Bound states of a network with eleven attractive vertices and one lead

The wires are AB, AC, BD, BL, CD, CE, CF, EI, FG, FH, GI, HJ, JK, JL, KM of length 1. A half-infinite lead starts at F. A continuous ψ has the energy ∫ψ′² + Σαψ(vertex)², with α = −1 at A, B, C, D, E, G, H, I, J, K and L; α = 0 at F and M. Count the levels λ = −κ² below the continuum, and bound them.

Bounds on λ and κ are rounded outwards (lower ones down, upper ones up), and for the supersolution κ coth κℓ is rounded down and κ/sinh κℓ up. Percentages and factors come from the printed bounds, and are rounded up.

For given vertex values, named after the vertices, the least energy is approached with ψ linear on the wires and nearly constant on the leads:

A² + 2B² + 3C² + D² + E² + 3F² + G² + H² + I² + 2J² + K² + L² + M² − 2AB − 2AC − 2BD − 2BL − 2CD − 2CE − 2CF − 2EI − 2FG − 2FH − 2GI − 2HJ − 2JK − 2JL − 2KM
= (M − K)² + (A − B − C)² + (D − B − C)² + (E − C − I)² + (G − F − I)² + (H − F − J)² − (I + C + F)² + (C − 2B)² − 4(B + L/4)² + 2(F − J/2)² + (5/4)(L − 4J/5)² − (3/10)(J + 10K/3)² + (10/3)K².

With three negative squares, there are exactly three negative levels.

Cutting every wire at its midpoint lowers all levels, and forcing ψ = 0 at a vertex's neighbours raises the lowest. Either way, each attractive vertex is left at the centre of a star, whose κ solves one equation.

vertex | cut star | pinned star
A, D, E, G, H, I, K, L | κ[2 tanh(κ/2)] = 1, κ ≤ 1.044 | unbound: Σ1/ℓ = 2 ≥ 1
B, J | κ[3 tanh(κ/2)] = 1, κ ≤ 0.84 | unbound: Σ1/ℓ = 3 ≥ 1
C | κ[4 tanh(κ/2)] = 1, κ ≤ 0.723 | unbound: Σ1/ℓ = 4 ≥ 1

So λ₁ ≥ −1.09. No pinned star binds, though the network does.

For given vertex values, the least energy plus κ²∫ψ² is a quadratic form. Its matrix Q has the diagonal α + κ×(leads) + Σκ coth κℓ and the off-diagonals −κ/sinh κℓ. At κ = 0.91, (κ coth κℓ, κ/sinh κℓ) is (1.261, 0.875) for ℓ = 1. Rounded down and applied to (90, 85, 71, 90, 105, 42, 88, 65, 111, 71, 69, 90, 48), Q gives

A: 1.522×90 − 0.875×(85 + 71) = 0.48
B: 2.783×85 − 0.875×(90 + 90 + 90) = 0.305
C: 4.044×71 − 0.875×(90 + 90 + 105 + 42) = 0.999
D: 1.522×90 − 0.875×(85 + 71) = 0.48
E: 1.522×105 − 0.875×(71 + 111) = 0.56
F: 4.693×42 − 0.875×(71 + 88 + 65) = 1.106
G: 1.522×88 − 0.875×(42 + 111) = 0.061
H: 1.522×65 − 0.875×(42 + 71) = 0.055
I: 1.522×111 − 0.875×(105 + 88) = 0.067
J: 2.783×71 − 0.875×(65 + 69 + 90) = 1.593
K: 1.522×69 − 0.875×(71 + 48) = 0.893
L: 1.522×90 − 0.875×(85 + 71) = 0.48
M: 1.261×48 − 0.875×69 = 0.153

Such a positive vector with no negative row (a supersolution) makes Q positive semidefinite, so λ₁ ≥ −0.8281. In general Q has one negative pivot for each level below −κ². Take the pivots from A to M.

At κ = 0.905 they are 1.52, 2.27, 3.42, 0.846, 1.21, 4.29, 1.34, 1.32, 0.214, 2.14, 1.16, 0.171, 0.031, and at 0.904 the negative one is M's −0.040, so −0.8191 ≤ λ₁ ≤ −0.8172.
At κ = 0.765 they are 1.38, 1.96, 2.97, 0.481, 0.823, 3.40, 1.13, 1.08, −0.894, 1.92, 0.946, 0.393, 0.0063, and at 0.764 the negative ones are I's −0.91 and M's −0.0056, so −0.5853 ≤ λ₂ ≤ −0.5836.
At κ = 0.613 they are 1.24, 1.66, 2.47, −0.018, 15.6, 5.12, 1.07, 1.04, 0.471, 1.52, 0.663, −1.68, 0.0056, and at 0.612 the negative ones are D's −0.022, L's −1.7 and M's −0.0044, so −0.3758 ≤ λ₃ ≤ −0.3745.

Against those upper bounds, κ² of the deepest cut stars overstates the binding energies by at most 34%, 87% and a factor of 3.0, and the supersolution, with κ set just above the numerical ground state's, overstates the first by at most 1.4%.

With R the inverse of the zero-energy form's matrix, changing one α by −1/Rᵥᵥ makes that form singular, and a level passes through zero.

vertex | α | Rᵥᵥ | the count becomes
A | −1 | 1/5 | 4 for α < −6
B | −1 | −1/5 | 2 for α ≥ 4
C | −1 | 1/5 | 4 for α < −6
D | −1 | 1/5 | 4 for α < −6
E | −1 | 1/2 | 4 for α < −3
F | 0 | 1/2 | 4 for α < −2
G | −1 | 1/5 | 4 for α < −6
H | −1 | 3/2 | 4 for α < −5/3
I | −1 | −3/10 | 2 for α ≥ 7/3
J | −1 | 0 | 3 for every α
K | −1 | 3/10 | 4 for α < −13/3
L | −1 | 4/5 | 4 for α < −9/4
M | 0 | 13/10 | 4 for α < −10/13 ≈ −0.769